Weighted clusters for the transverse-field Ising ferromagnet on a 1/8-depleted body-centred cubic lattice, J = (−0.5, −1, −0.3), h = 2.5

Spins 1/2 with Pauli matrices X, Y, Z sit on an infinite body-centred cubic lattice with 1/8 of its sites removed. Its 3D cell has seven sites (A1, A2, B, C1 to C4), and C2(0,−1,0) is C2 shifted by (0,−1,0) cells. Each cell's 24 bonds form three symmetry classes:
class 1, J₁ = −0.5: A1–C2, A1–C2(0,−1,0), A1–C4, A1–C4(1,0,0), A2–C1, A2–C1(0,1,0), A2–C3, A2–C3(−1,0,0) (making sheets)
class 2, J₂ = −1: A1–C1, A1–C1(1,0,0), A1–C3, A1–C3(0,−1,0), A2–C2, A2–C2(−1,0,0), A2–C4, A2–C4(0,1,0) (making sheets)
class 3, J₃ = −0.3: B–C1(0,1,1), B–C1(1,1,1), B–C2, B–C2(−1,0,0), B–C3(0,0,1), B–C3(0,1,1), B–C4, B–C4(0,1,0) (making sheets)
H = Σ J ZᵢZⱼ − h Σ Xᵢ counts each bond once, with h = 2.5. Bound the ground-state energy per site, e.

Bounds are rounded outwards (lower ones down, upper ones up). Gaps and percentages come from the printed numbers.

Let z₁, z₂, z₃ be the means of ⟨ZZ⟩ over each class and x(A), x(B), x(C) those of ⟨X⟩ over each letter's sites. Then e = −(4/7)z₁ − (8/7)z₂ − (12/35)z₃ − (5/7)x(A) − (5/14)x(B) − (10/7)x(C). A site's X term anticommutes with its half of its bonds, of norm 3 at an A site, 1.2 at a B site and 1.8 at a C site. Their squares add, so e ≥ −(2/7)√(2.5² + 3²) − (1/7)√(2.5² + 1.2²) − (4/7)√(2.5² + 1.8²) ≥ −3.2723.

Any state bounds e from above. These repeat a unit along the given cell vectors, perhaps with commuting or disjoint gates on top, so that interval arithmetic can evaluate them on the infinite lattice.
optimized unit | repeated by | e ≤
seven unentangled spins | (1,0,0) (0,1,0) (0,0,1) | −2.8565
seven spins with 24 commuting gates exp(−iθSᶻSᶻ), one a bond, in local axes | (1,0,0) (0,1,0) (0,0,1) | −2.8678
one 14-site cluster | (1,0,0) (0,2,0) (0,1,1) | −2.8630
one 14-site cluster joined by two 4-site and two 3-site gates | (1,1,0) (1,−1,0) (0,1,1) | −2.8669

For Anderson's cluster bound, spread one cell's total couplings, −4 for z₁, −8 for z₂, −2.4 for z₃, −5 for x(A), −2.5 for x(B) and −10 for x(C), over the matching terms in a cluster, to make an operator W. Averaged over its symmetry copies, ⟨W⟩ = 7e in the ground state, so e ≥ λ/7 for its lowest eigenvalue λ. The weights can be tuned, and other terms added with weights that cancel over equivalent places, since neither changes that average. These are five of 36 clusters tried with tuned weights, each the best trade-off of bound and simplicity in its size range, except III, picked as a weaker contrast:
I, a class-2 bond with four of its twelve neighbours: A1, C1, B(0,−1,−1), C4, A2, A2(0,−1,0)
II, C1 with its six neighbours and one further site: C1, A1, A1(−1,0,0), C4, A2, A2(0,−1,0), B(0,−1,−1), B(−1,−1,−1)
III, a square with three of its 19 neighbours and one further site: A1, C2, B, C4, A2, C2(−1,0,0), C4(0,1,0), A1(−1,1,0)
IV, C1 with its six neighbours and four further sites: C1, A1, A1(−1,0,0), A2, A2(0,−1,0), B(0,−1,−1), B(−1,−1,−1), C3, C3(−1,0,0), C3(0,−1,0), C3(−1,−1,0)
V, a square with nine of its 17 neighbours: A1, C1, A2, C3, B(0,−1,−1), C2, C4, A2(1,0,0), A2(0,−1,0), C1(1,0,0), C3(0,−1,0), A1(−1,0,0), A1(0,1,0)

The table has certified lower bounds on e, with the number of free weights in brackets. The gap is from a row's best bound to the best trial state's energy, relative to that energy's magnitude, 2.8678.
cluster | sites | bonds by class | equal weights | tuned weights | added pair terms | added three-site terms | gap | seconds
I | 6 | 3+3+1 | −2.9537 | −2.9536 (4) | −2.9534 (8) | −2.9532 (22) | 3.0% | 0.3
II | 8 | 4+4+2 | −2.9149 | −2.9068 (4) | −2.9067 (11) | −2.9067 (40) | 1.4% | 0.9
III | 8 | 4+4+4 | −2.9763 | −2.9182 (1) | −2.9139 (4) | −2.9139 (16) | 1.6% | 0.6
IV | 11 | 6+6+6 | −2.9404 | −2.8903 (5) | −2.8881 (14) | −2.8879 (46) | 0.70% | 8
V | 13 | 10+10+4 | −2.9233 | −2.8817 (14) | −2.8771 (77) | not run | 0.32% | 62
On V, tuned weights close 75% of the gap from −2.9233 and added pair terms 8.3%.

Number the sites of IV from 1 to 11. Each row's terms share its weight evenly.
for | terms | equal weight | mean in a ground state of that W | tuned weight
z₁ | 1–4, 1–5 | −4/3 | 0.587 | −3.7
z₁ | 4–8, 4–9, 5–10, 5–11 | −8/3 | 0.480 | −0.3
z₂ | 1–2, 1–3 | −8/3 | 0.715 | −5.9
z₂ | 2–8, 2–10, 3–9, 3–11 | −16/3 | 0.589 | −2.1
z₃ | 1–6, 1–7 | −0.8 | 0.444 | −2
z₃ | 6–8, 6–10, 7–9, 7–11 | −1.6 | 0.373 | −0.4
x(A) | 2, 3 | −2.5 | 0.531 | −3.4
x(A) | 4, 5 | −2.5 | 0.727 | −1.6
x(B) | 6, 7 | −2.5 | 0.855 | −2.5
x(C) | 1 | −2 | 0.552 | −8.3
x(C) | 8, 9, 10, 11 | −8 | 0.767 | −1.7
Equal weights let x(C) be 0.552 on site 1 but 0.767 on the equivalent site 8. Tuning gives these two terms the weights −8.3 and −0.43, and both means become 0.695 in a mixture of the tuned W's lowest states. With these rounded weights, interval Cholesky factorization proves W ≥ −20.2322, so e ≥ −2.8904. The table's −2.8903 comes from a separate certificate, with the weights tuned to seven decimals.

That optimum still tells apart operators that the lattice makes equivalent. Added terms equalize the set below, the best of up to four tried, using one of the nine further free weights.
added terms | mean beforehand | weight
Y₁Y₂, Y₁Y₃ | −0.111 | −0.65
Y₂Y₈, Y₂Y₁₀, Y₃Y₉, Y₃Y₁₁ | −0.094 | 0.65
The eleven earlier weights are now −3.63, −0.37, −7.16, −0.84, −2.05, −0.35, −3.39, −1.61, −2.5, −9.16, −0.84. With this rounding, W ≥ −20.2262, so e ≥ −2.8895, a gain of 0.0009. The table's −2.8881 comes from a separate certificate, with all 14 free weights tuned to seven decimals.

The best lower bound is the table's entry for V with added pair terms, whose certificate isn't printed. So −2.8771 ≤ e ≤ −2.8678, which is 0.0113 to 0.0206 below the unentangled state's −2.8565. Quantum Monte Carlo on 1008 sites at temperature 1/10 gives an uncertified −2.8690 ± 0.0007.
uncertified mean | optimum of cluster V | best trial state | difference × coefficient in e
z₁ | 0.6241 | 0.6510 | −0.0154
z₂ | 0.6325 | 0.6596 | −0.0310
z₃ | 0.4389 | 0.4461 | −0.0025
x(A) | 0.5385 | 0.5032 | 0.0252
x(B) | 0.8244 | 0.8137 | 0.0038
x(C) | 0.6776 | 0.6573 | 0.0290
The last column adds up to 0.0091, which differs from cluster V's gap of 0.0093 owing to rounding.

Retuning cluster IV, without added terms, at other values of h gives these bounds, beside some of its uncertified means:
h | e ≥ | x(A) | x(B) | x(C)
1 | −2.1898 | 0.17 | 0.40 | 0.28
1.5 | −2.3550 | 0.28 | 0.57 | 0.41
2 | −2.5867 | 0.41 | 0.72 | 0.55
3 | −3.2689 | 0.77 | 0.93 | 0.82
3.5 | −3.7016 | 0.87 | 0.97 | 0.90
4.5 | −4.6368 | 0.95 | 0.99 | 0.95
Used as a trial state at another h, the original ground state has energy e + (−(2/7)x(A) − (1/7)x(B) − (4/7)x(C))(h − 2.5), which can't be below that row's bound. Since e ≤ −2.8678, h = 3 gives (2/7)x(A) + (1/7)x(B) + (4/7)x(C) ≤ (−3.2689 + 2.8678)/(−0.5) ≤ 0.803 and h = 2 gives (2/7)x(A) + (1/7)x(B) + (4/7)x(C) ≥ (−2.5867 + 2.8678)/0.5 ≥ 0.562.